A spin glass with unequal bonds on the square lattice, repeating every 36 sites

The infinite square lattice consists of the integer points (x, y), with metric R² = x² + y². Spins σ = ±1 have H = −Σ J σσ′, with bonds on the pairs at R² = 1. The couplings have periods (6,0) and (0,6). Counting x from 0 along each row, the rows y = 0 to 5 of a cell are abcdef, ghijkl, mnopqr, stuvwx, yzABCD, FGKLMN. Two letters name a bond, which may cross into the next cell. Unless listed, J = 1.

Sample 1: J = −1 on ag, bG, de, dj, gl, ms, pq, pv, qw, rx, sy, uA, wC, xD, yF, zG, FN, LM; J = −2 on ci, hn, st; J = 2 on dL, io, jp, no, op, uv, vB, yD, CM; J = −3 on ab, aF, nt, BC, MN; J = 3 on cd, cK, fl, fN, gh, kq, qr, sx, AK, DN.
Sample 2: J = −1 on ab, bc, bh, de, fl, op, pv, qw, tu, BL; J = −2 on gm, mn; J = 2 on af, aF, bG, cK, fN, gh, hi, wx, xD, yD, CM, DN; J = −3 on cd; J = 3 on jp, kq, ms, sx, wC, zA, AB, AK, BC, LM.
Sample 3: J = −1 on bc, dj, eM, gm, kl, tu, tz, wx, FN; J = −2 on bh, pv, st, uv; J = 2 on aF, cd, cK, ef, ou, pq, sy, uA, zG, FG; J = −3 on ag, gl, hi, mr, wC, zA, BL; J = 3 on ci, dL, fN, io, no, rx, yF, DN, LM.
Sample 4: J = −1 on ag, ef, gh, gl, hn, ms, nt, op, rx, sy, tu, CD, FN, KL, MN; J = −2 on fl, fN, kl, kq, no, ou, pv, qr, GK; J = 2 on bc, ci, de, dj, mr, qw, tz, vw; J = −3 on gm, yF, BC; J = 3 on cK, dL, eM, io, jp, mn, wC, FG, LM.

Bound each sample's ground-state energy per cell, E₀, over all configurations of the infinite lattice.

Per cell, E = −S + 2W, where S is the sum of the strengths |J|, and W is that sum over the broken (positive) terms. A loop with a negative product of J is frustrated: it must break a bond. If such loops are weighted so that those through each term add to at most its strength, their total weight is at most W. Those tried here repeat no letter, and loops must close in the infinite lattice.

Sample 1 has S = 114. Its shortest candidates have 4 terms (CDNM, abGF, bcKG, bcih, efNM, ghnm, glrm, hion, jkqp, mnts, nout, opvu, pqwv, tuAz, uvBA, zAKG), and the best weights give W ≥ 10. Breaking ef, gm, hi, mn, ou, pq, uA, CD, FG, GK in every cell would pay for these, but gives abGzyF no break. Allowing up to 6, 8, 10 terms (46, 178, 690 candidates) gives 11, 25/2, 13.
The certificate puts weight 1 on abGF, efNM, hion, jkqp, mnts, uvBA, CDNM, glkqrm, wxDNMC, abcKAzyF, abhntsxrlf, dekqwvuoij, nopvBLKGzt. So E₀ ≥ −114 + 2·13 = −88.
Setting σ = −1 only on b, c, d, g, h, s, v, w, x, A, B, F, G, K, L breaks bG, gm, hi, nt, pq, uv, zA, MN, so W = 13 and E₀ = −88. The shortest loops proved 77% of W. A ground state can break terms with spare strength only at zero density, and here these are ag, aF, cd, ci, cK, dL, fl, fN, gh, jp, op, qr, sx, sy, tu, yD, AK, BC, DN, FN, LM.

Sample 2 has S = 108. Its shortest candidates have 4 terms (ABLK, BCML, abGF, aflg, bcKG, cdLK, cdji, deML, dekj, eflk, glrm, ijpo, mnts, nout, qrxw, tuAz), and the best weights give W ≥ 10. Breaking ab, bc, dL, ek, gl, ij, nt, qr, tz, BL in every cell would pay for these, but gives aghbGF no break. Allowing up to 6, 8 terms (50, 176 candidates) gives 21/2, 12.
The certificate puts weight 1 on abGF, aflg, bcKG, cdLK, dekj, ijpo, mnts, BCML, mrqwxs, tuvBAz, klrxwvpq, mnouAzys. So E₀ ≥ −108 + 2·12 = −84.
Setting σ = +1 only on b, d, j, k, l, m, p, q, r breaks bG, dL, ek, gl, ij, ms, rx, tu, BL, so W = 12 and E₀ = −84. The shortest loops proved 83% of W.

Sample 3 has S = 118. Its shortest candidates have 4 terms (ABLK, BCML, afNF, bcKG, bcih, cdji, deML, dekj, efNM, eflk, ghnm, glrm, hion, klrq, mnts, mrxs, nout, pqwv, qrxw, tuAz, uvBA, vwCB, yDNF, zAKG), and the best weights give W ≥ 13. Breaking bc, ek, eM, hn, ij, lr, ms, qw, tu, AB, BC, FN, GK in every cell would pay for these, but gives cdjpoi no break. Allowing up to 6, 8 terms (54, 182 candidates) gives 13, 14.
The certificate puts weight 1 on afNF, bcih, cdji, deML, eflk, glrm, hion, mrxs, nout, qrxw, BCDNML, bhicKAzG, uvBLKGzA, uvwCMLBA. So E₀ ≥ −118 + 2·14 = −90.
Setting σ = −1 only on g, h, r, s, v, x, y, z, C, D, F, G, K, L, M, N, and reversing all spins with each step of (0,6), breaks bc, dj, eM, hn, kl, lr, ms, qr, tu, vw, vB, AK, BC, FN, so W = 14 and E₀ = −90. The shortest loops proved 93% of W.

Sample 4 has S = 113. Its shortest candidates have 4 terms (ABLK, BCML, aflg, bcKG, cdLK, efNM, eflk, ghnm, ijpo, jkqp, klrq, opvu, pqwv, stzy, sxDy, tuAz, vwCB, wxDC, yzGF, zAKG), and the best weights give W ≥ 13. Breaking af, bG, cd, ef, gh, lr, op, pq, vB, xD, yz, zA, BL in every cell would pay for these, but gives aglfNF no break. Allowing up to 6, 8 terms (56, 188 candidates) gives 29/2, 15.
The certificate puts weight 1 on bcKG, ghnm, klrq, vwCB; 1/2 on aflg, cdLK, eflk, efNM, ijpo, jkqp, opvu, pqwv, stzy, sxDy, tuAz, wxDC, yzGF, zAKG, BCML, abcKGF, cijdLK, glkqrm, uvwCBA, BCDNML, abhionmg, cdLMCBAK. So E₀ ≥ −113 + 2·15 = −83.
Setting σ = −1 only on l, m, n, r, u, v, y, A, B, D, K, N breaks ag, cK, ef, gh, kq, op, vw, xD, yz, zA, BL, so W = 15 and E₀ = −83. The shortest loops proved 87% of W.

All this took 0.7 s.